Extended Bose–Hubbard model on the honeycomb lattice at filling 1

Each site of the infinite honeycomb lattice holds any number of bosons, n = b†b. A site has 3 neighbours.
H = −Σ_⟨ij⟩ K_ij + (2/3) Σ_⟨ij⟩ n_i n_j + Σ u_i, with K_ij = b_i†b_j + h.c. and u = 3n(n − 1).
Bound e, the lowest energy per site at mean density ⟨n⟩ = 1.

Bounds and percentage ranges are rounded outwards (lower ends down, upper ends up). Gaps and other percentages come from the printed numbers.

Anderson's bound writes H as a sum of overlapping cluster Hamiltonians h, each at least its lowest level. A chemical potential handles the density: replacing u by v = u − n shifts e by −1. Each h conserves N = Σ n, so small N can be diagonalized (levels at or near the minimum are rounded down, to certified floors). For the tail of large N, h is bounded by a sum of one-site floors, since ±K_ij ≤ n_i + n_j, and n_i n_j ≥ 0.
A bond has h = −K₁₂ + (2/3)n₁n₂ + (1/3)(v₁ + v₂). On |1, 1⟩, |2, 0⟩ (symmetrized) it is [0, −2; −2, 4/3]. For N = 0…3 the lowest levels are 0, −1.333, −1.4416, −0.239. For whole n the floor is n² − (7/3)n ≥ 0.7n − 31/15 on each end, so h ≥ 0.7N − 62/15, which is at least −1.3334 from N = 4 on. So e ≥ 1 + 3/2 × (−1.4416) ≥ −1.163.

For the star of bonds around a site, let h be 0.67u − 1.85n at the centre, plus the mean of 0.33u − 0.6n − 1.5K + n n_centre over its 3 neighbours. For N = 0…7 the lowest levels are 0, −2.221, −2.784, −3.032, −3.0354, −2.78, −2.278, −1.542, and none is below −0.568 from there to N = 11. For whole n the floor is 2.01n² − 5.36n ≥ n − 4.68 on the centre and 0.33n² − 1.03n ≥ n − 3.12 on each of 3 tips, so h ≥ N − 14.04, which is at least −2.04 from N = 12 on. The stars add up to H with u replaced by u − 2.45n, so e ≥ 2.45 − 3.0354 ≥ −0.586.

Trial states bound e from above. The best Gutzwiller product of one-site states that was found has probabilities P(0), P(1), … ≈ 0.197, 0.618, 0.174, 0.011, <0.001, … with |⟨b⟩| = 0.89. From its unrounded amplitudes, on-site energy 1.2548, neighbours' interaction 1 and hopping −2.3885 give e ≤ −0.133. Products of clusters of 2 sites, holding 1/3 of the bonds, give −0.190. Those of 4 sites, holding 1/2 of the bonds, give −0.222.

In the table, a cluster's bonds first have equal weights within a class, each with its share of its ends. Then each u, n, K_ij and n_i n_j gets its own weight. The chemical potential is optimized for every entry. Sectors up to the listed N are certified one by one, on symmetric states, which hold the lowest level by Perron–Frobenius. A double star is a bond and every bond that touches it. Gaps from the reweighted bounds to −0.222 are relative to T = 2.41, the size of the hopping energy in the cluster product.
clusters | sites | N ≤ | states in the largest sector | e ≥ (equal) | e ≥ (reweighted) | gap | seconds
bonds | 2 | 24 | 13 | −1.163 | −1.163 | 39% | 0.05
stars | 4 | 10 | 67 | −0.614 | −0.586 | 15% | 0.1
double stars | 6 | 25 | 21112 | −0.530 | −0.478 | 11% | 6
hexagons | 6 | 15 | 1353 | −0.558 | −0.558 | 14% | 0.2

Once averaged over the lattice's symmetries, a state has the same ⟨n⟩, ⟨u⟩ and ⟨K⟩ throughout each class, and reweighting exploits that. The optimum of the equally weighted double stars has these uncertified averages:
part | averages | its best share of the class's u or K
α: 2 sites of degree 3 | ⟨n⟩ = 1.00, ⟨u⟩ = 1.23 | 0.80
β: 4 sites of degree 1 | ⟨n⟩ = 1.00, ⟨u⟩ = 0.98 | 0.20
1 bond α–α | ⟨K⟩ = 1.54 | 0.47
4 bonds α–β | ⟨K⟩ = 1.72 | 0.53
After reweighting, ⟨u⟩ = 1.16 on sites and ⟨K⟩ = 1.69 on bonds. Leaving the weights of n, of u or of the bonds unoptimized gives −0.479, −0.516 or −0.515. With all weights free, also making equivalent sites agree on every P(n) up to n = 4 adds nothing visible. At the reweighted optimum (−0.478) the 6-site cluster has N = 6, and P(n) ≈ 0.185, 0.638, 0.169, 0.008, <0.001, … on a site of degree 3, against 0.195, 0.621, 0.174, 0.010, <0.001, … in the cluster product. Thus −0.478 ≤ e ≤ −0.222, and the Gutzwiller bound is too high by 3.6% to 15% of T.

With the hopping scaled by s, using reweighted hexagons:
s | e ≥ | Gutzwiller e ≤ | its largest |⟨b⟩|
1/4 | 0.888 | 1.000 | 0
1/2 | 0.559 | 0.876 | 0.67
3/4 | 0.050 | 0.431 | 0.83
5/4 | −1.212 | −0.752 | 0.92
3/2 | −1.889 | −1.403 | 0.94
2 | −3.286 | −2.761 | 0.96
As e is concave in s, the true hopping energy at s = 1 is at least (−3.286 + 0.222)/1 = −3.064 and at most (−0.222 − 0.559)/0.5 = −1.562.